Weighted clusters for the transverse-field Ising ferromagnet on a partly bond-decorated martini lattice, J = (−1, −0.6), h = 1.5

Spins 1/2 with Pauli matrices X, Y, Z sit on the infinite martini lattice with an extra site on each bond of one kind. Its 2D cell has seven sites (A1 to A3, B, C1 to C3), and B(0,−1) is B shifted by (0,−1) cells. Each cell's nine bonds form two symmetry classes:
class 1, J₁ = −1: A1–C1, A1–C2, A2–C1, A2–C3, A3–C2, A3–C3 (making hexagons)
class 2, J₂ = −0.6: A1–B(0,−1), A2–B, A3–B(−1,0) (original bonds, making three-arm stars)
H = Σ J ZᵢZⱼ − h Σ Xᵢ counts each bond once, with h = 1.5. Bound the ground-state energy per site, e.

Bounds are rounded outwards (lower ones down, upper ones up). Gaps and percentages come from the printed numbers.

Let z₁, z₂ be the means of ⟨ZZ⟩ over each class and x(A), x(B), x(C) those of ⟨X⟩ over each letter's sites. Then e = −(6/7)z₁ − (9/35)z₂ − (9/14)x(A) − (3/14)x(B) − (9/14)x(C). A site's X term anticommutes with its half of its bonds, of norm 1.3 at an A site, 0.9 at a B site and 1 at a C site. Their squares add, so e ≥ −(3/7)√(1.5² + 1.3²) − (1/7)√(1.5² + 0.9²) − (3/7)√(1.5² + 1²) ≥ −1.8733.

Any state bounds e from above. These repeat a unit along the given cell vectors, perhaps with commuting or disjoint gates on top, so that interval arithmetic can evaluate them on the infinite lattice.
optimized unit | repeated by | e ≤
seven unentangled spins | (1,0) (0,1) | −1.6233
seven spins with 9 commuting gates exp(−iθSᶻSᶻ), one a bond, in local axes | (1,0) (0,1) | −1.6633
two 14-site clusters | (2,−2) (1,1) | −1.6690
two 14-site clusters joined by three 4-site and one 3-site gate | (2,−4) (1,0) | −1.6785

For Anderson's cluster bound, spread one cell's total couplings, −6 for z₁, −1.8 for z₂, −4.5 for x(A), −1.5 for x(B) and −4.5 for x(C), over the matching terms in a cluster, to make an operator W. Averaged over its symmetry copies, ⟨W⟩ = 7e in the ground state, so e ≥ λ/7 for its lowest eigenvalue λ. The weights can be tuned, and other terms added with weights that cancel over equivalent places, since neither changes that average. These are six of 48 clusters tried with tuned weights, each the best trade-off of bound and simplicity in its size range, except IV, picked as a weaker contrast:
I, a class-1 bond with its three neighbours: A1, C1, C2, A2, B(0,−1)
II, a class-1 bond with its three neighbours and two further sites: A1, C1, C2, A2, B(0,−1), A3, A3(1,−1)
III, A1 with its three neighbours and five further sites: A1, B(0,−1), C1, C2, A2, A3, C3, A2(0,−1), A3(1,−1)
IV, a class-1 hexagon with its three neighbours: A1, C1, A2, C3, A3, C2, B, B(−1,0), B(0,−1)
V, A1 with its three neighbours and seven further sites: A1, B(0,−1), C1, C2, A2, A3, C3, A2(0,−1), A3(1,−1), B, B(−1,0)
VI, A1 with its three neighbours and nine further sites: A1, B(0,−1), C1, C2, A2, A3, C3, A2(0,−1), A3(1,−1), B, B(−1,0), C3(0,−1), C3(1,−1)

The table has certified lower bounds on e, with the number of free weights in brackets. The gap is from a row's best bound to the best trial state's energy, relative to that energy's magnitude, 1.6785.
cluster | sites | bonds by class | equal weights | tuned weights | added pair terms | added three-site terms | gap | seconds
I | 5 | 3+1 | −1.7653 | −1.7193 (4) | −1.7184 (11) | −1.7184 (24) | 2.4% | <0.1
II | 7 | 4+2 | −1.7498 | −1.7028 (8) | −1.7010 (31) | −1.7010 (108) | 1.3% | 1
III | 9 | 6+3 | −1.7356 | −1.6961 (6) | −1.6908 (24) | −1.6907 (79) | 0.73% | 2
IV | 9 | 6+3 | −1.7013 | none free | none free | none free | 1.4% | <0.1
V | 11 | 6+5 | −1.7423 | −1.6914 (8) | −1.6882 (46) | not run | 0.58% | 3
VI | 13 | 8+5 | −1.7344 | −1.6904 (10) | −1.6870 (59) | not run | 0.51% | 36
On VI, tuned weights close 79% of the gap from −1.7344 and added pair terms 6.1%.

Number the sites of V from 1 to 11. Each row's terms share its weight evenly.
for | terms | equal weight | mean in a ground state of that W | tuned weight
z₁ | 1–3, 1–4 | −2 | 0.557 | −2.7
z₁ | 3–5, 4–6 | −2 | 0.557 | −1.9
z₁ | 5–7, 6–7 | −2 | 0.556 | −1.4
z₂ | 1–2 | −0.36 | 0.391 | −0.8
z₂ | 2–8, 2–9 | −0.72 | 0.266 | −0.5
z₂ | 5–10, 6–11 | −0.72 | 0.369 | −0.5
x(A) | 1 | −0.9 | 0.665 | −2.2
x(A) | 5, 6 | −1.8 | 0.668 | −2.2
x(A) | 8, 9 | −1.8 | 0.963 | −0.1
x(B) | 2 | −0.5 | 0.852 | −1.3
x(B) | 10, 11 | −1 | 0.918 | −0.2
x(C) | 3, 4 | −3 | 0.751 | −3.5
x(C) | 7 | −1.5 | 0.751 | −1
Equal weights let x(A) be 0.665 on site 1 but 0.963 on the equivalent site 8. Tuning gives these two terms the weights −2.2 and −0.050, and both means become 0.803 in a mixture of the tuned W's lowest states. With these rounded weights, interval Cholesky factorization proves W ≥ −11.8406, so e ≥ −1.6916. The table's −1.6914 comes from a separate certificate, with the weights tuned to seven decimals.

That optimum still tells apart operators that the lattice makes equivalent. Added terms equalize the set below, the best of up to four tried, using one of the 38 further free weights.
added terms | mean beforehand | weight
Z₁Z₈, Z₁Z₉ | 0.247 | −0.096
Z₈Z₉ | 0.520 | 0.096
The 13 earlier weights are now −2.721, −1.914, −1.365, −0.779, −0.572, −0.449, −2.3, −2.2, 0, −1.272, −0.228, −3.501, −0.999. With this rounding, W ≥ −11.8211, so e ≥ −1.6888, a gain of 0.0028. The table's −1.6882 comes from a separate certificate, with all 46 free weights tuned to seven decimals.

The best lower bound is the table's entry for VI with added pair terms, whose certificate isn't printed. So −1.6870 ≤ e ≤ −1.6785, which is 0.0552 to 0.0637 below the unentangled state's −1.6233. Quantum Monte Carlo on 1008 sites at temperature 1/10 gives an uncertified −1.6814 ± 0.0005.
uncertified mean | optimum of cluster VI | best trial state | difference × coefficient in e
z₁ | 0.4215 | 0.3915 | 0.0257
z₂ | 0.3241 | 0.2141 | 0.0283
x(A) | 0.8059 | 0.8385 | −0.0210
x(B) | 0.8747 | 0.9275 | −0.0113
x(C) | 0.8350 | 0.8558 | −0.0134
The last column adds up to 0.0083, which differs from cluster VI's gap of 0.0085 owing to rounding.

Retuning cluster V, without added terms, at other values of h gives these bounds, beside some of its uncertified means:
h | e ≥ | x(A) | x(B) | x(C)
0 | −1.1143 | 0.00 | 0.00 | 0.00
0.5 | −1.1720 | 0.20 | 0.28 | 0.25
1 | −1.3522 | 0.46 | 0.56 | 0.53
2 | −2.1342 | 0.91 | 0.96 | 0.92
2.5 | −2.6049 | 0.95 | 0.97 | 0.96
3.5 | −3.5737 | 0.97 | 0.99 | 0.98
Used as a trial state at another h, the original ground state has energy e + (−(3/7)x(A) − (1/7)x(B) − (3/7)x(C))(h − 1.5), which can't be below that row's bound. Since e ≤ −1.6785, h = 2 gives (3/7)x(A) + (1/7)x(B) + (3/7)x(C) ≤ (−2.1342 + 1.6785)/(−0.5) ≤ 0.912 and h = 1 gives (3/7)x(A) + (1/7)x(B) + (3/7)x(C) ≥ (−1.3522 + 1.6785)/0.5 ≥ 0.652.